Quantum Max Cut on a graph with 10 vertices and 19 edges

On 10 qubits, hᵢⱼ = (1 − SWAPᵢⱼ)/2 projects on a singlet. Bound the top eigenvalue λ of Σ hᵢⱼ over the 19 edges 1–2, 1–4, 1–5, 2–3, 2–9, 3–4, 3–5, 3–7, 4–5, 4–9, 5–6, 5–8, 6–7, 6–10, 7–8, 7–9, 8–9, 8–10, 9–10.

Bounds are rounded outwards (lower ones down, upper ones up). Percentages come from the printed bounds, and the share of λ that the matching achieves is rounded down.

Any state's score bounds λ from below. A maximum cut, {1,3,6,8,9} | {2,4,5,7,10}, misses 4–5, 8–9, and scores 17/2 as a product state. Singlets on the matching 1–4, 2–9, 3–7, 5–8, 6–10 leave 1/4 on the other edges, and score 5 + 14/4 = 8.5.

From above, a star of d edges has Σh ≤ (d+1)/2, so the positive parts of 2⟨h⟩ − 1 form a fractional matching. Its dual, yᵢ + yⱼ ≥ 1 with y = 1/2 on every vertex, gives λ ≤ (19 + 5)/2 = 12.

Squares of Hermitian operators are nonnegative, and expand by h² = h and {hᵢⱼ, hᵢₖ} = (hᵢⱼ + hᵢₖ − hⱼₖ)/2. Images are under (1 10)(2 6)(3 7)(4 8)(5 9).
  (2 − (h₁,₂ + h₁,₄ + h₁,₅))² = 4 − 2(h₁,₂ + h₁,₄ + h₁,₅) − 0.5(h₂,₄ + h₂,₅ + h₄,₅), weight 66, 2 images
  (2 − (h₁,₂ + h₂,₃ + h₂,₉))² = 4 − 2(h₁,₂ + h₂,₃ + h₂,₉) − 0.5(h₁,₃ + h₁,₉ + h₃,₉), weight 81, 2 images
  (5 − 2(h₂,₃ + h₃,₄ + h₃,₅ + h₃,₇))² = 25 − 10(h₂,₃ + h₃,₄ + h₃,₅ + h₃,₇) − 2(h₂,₄ + h₂,₅ + h₂,₇ + h₄,₅ + h₄,₇ + h₅,₇), weight 6, 2 images
  (8 − 3(h₂,₃ + h₃,₄ + h₃,₅) − 4h₃,₇)² = 64 − 24(h₂,₃ + h₃,₄ + h₃,₅) − 30h₃,₇ − 4.5(h₂,₄ + h₂,₅ + h₄,₅) − 6(h₂,₇ + h₄,₇ + h₅,₇), weight 3, 2 images
  (8 − 4(h₁,₄ + h₃,₄) − 3(h₄,₅ + h₄,₉))² = 64 − 28(h₁,₄ + h₃,₄) − 22.5(h₄,₅ + h₄,₉) − 8h₁,₃ − 6(h₁,₅ + h₁,₉ + h₃,₅ + h₃,₉) − 4.5h₅,₉, weight 5, 2 images
  (6 − 2(h₁,₅ + h₃,₅ + h₅,₆) − h₄,₅ − 3h₅,₈)² = 36 − 12(h₁,₅ + h₃,₅ + h₅,₆) − 6.5h₄,₅ − 16.5h₅,₈ − 2(h₁,₃ + h₁,₆ + h₃,₆) − (h₁,₄ + h₃,₄ + h₄,₆) − 3(h₁,₈ + h₃,₈ + h₆,₈) − 1.5h₄,₈, weight 1, 2 images
  (6 − 2(h₁,₅ + h₃,₅ + h₄,₅ + h₅,₆) − 3h₅,₈)² = 36 − 11(h₁,₅ + h₃,₅ + h₄,₅ + h₅,₆) − 15h₅,₈ − 2(h₁,₃ + h₁,₄ + h₁,₆ + h₃,₄ + h₃,₆ + h₄,₆) − 3(h₁,₈ + h₃,₈ + h₄,₈ + h₆,₈), weight 11, 2 images
The weighted sum is ≥ 0, with constant 2×66×4 + 2×81×4 + 2×6×25 + 2×3×64 + 2×5×64 + 2×36 + 2×11×36 = 3364. Dropping non-edges, each coefficient of −h should reach 295:
  1–2, 6–10: 66×2 + 81×2 = 294, short by 1 each
  1–4, 8–10: 66×2 + 5×28 + 1 + 11×2 = 295
  1–5, 9–10: 66×2 + 5×6 + 12 + 11×11 = 295
  2–3, 6–7: 81×2 + 6×10 + 3×24 = 294, short by 1 each
  2–9, 5–6: 81×2 + 12 + 11×11 = 295
  3–4, 7–8: 6×10 + 3×24 + 5×28 + 1 + 11×2 = 295
  3–5, 7–9: 6×10 + 3×24 + 5×6 + 12 + 11×11 = 295
  3–7: 2×6×10 + 2×3×30 = 300
  4–5, 8–9: 66×0.5 + 6×2 + 3×4.5 + 5×22.5 + 6.5 + 11×11 = 298.5
  4–9, 5–8: 5×22.5 + 16.5 + 11×15 = 294, short by 1 each
Since h ≤ 1, λ ≤ (3364 + 6)/295 < 11.4238.

Diagonalization certifies 10.81095 ≤ λ ≤ 10.81096. Measured from the lower end, the stars are 11% off and these squares 5.7%. At level k of a hierarchy, a semidefinite program finds the best sum of squares of degree-k polynomials in Paulis or swaps:
  Pauli level 1 (25 moments): λ ≤ 16.0001, 48% off
  swap level 1 (355 moments): λ ≤ 10.8907, 0.74% off
  Pauli level 2 (355 moments, 0.1 s): λ ≤ 10.8375, 0.25% off
  swap level 1 plus products of two edges (1760 moments, 5 s): λ ≤ 10.81096, <0.001% off

Uncertified ⟨h⟩ at swap level 1 (in brackets, the top eigenstate), for one edge of each symmetry class: 0.71 (0.69) on 1–2, 0.67 (0.68) on 1–4, 0.55 (0.52) on 1–5, 0.63 (0.62) on 2–3, 0.62 (0.64) on 2–9, 0.61 (0.61) on 3–4, 0.55 (0.56) on 3–5, 0.62 (0.61) on 3–7, 0.12 (0.11) on 4–5, 0.68 (0.68) on 4–9. The relaxation puts 4.011 on the 10 pairs within {1,2,3,4,9}, where a total spin ≥ 1/2 allows (5 − 1)(5 + 3)/8 = 4. That constraint with its symmetry images gives 10.8889, closing 2% of the gap.

Total spin 5 scores 0. For each lower total spin S, the top eigenvalue, and its bound from swap level 1 with ⟨hS²⟩ = S(S+1)⟨h⟩ imposed:
  S = 4, irrep [9,1], dimension 10 − 1 = 9: x/2 ≈ 3.554, where x⁴ − 16x³ + 87x² − 188x + 134 = 0; bound 3.586
  S = 3, irrep [8,2], dimension 45 − 10 = 35: 6.592; bound 6.707
  S = 2, irrep [7,3], dimension 120 − 45 = 75: 8.690; bound 8.873
  S = 1, irrep [6,4], dimension 210 − 120 = 90: 10.095; bound 10.249
  S = 0, irrep [5,5], dimension 252 − 210 = 42: 10.811; bound 10.887
Only S = 0 has a bound reaching λ.

By the printed squares alone, the matching achieves 8.5/11.4238 ≥ 74.4% of λ.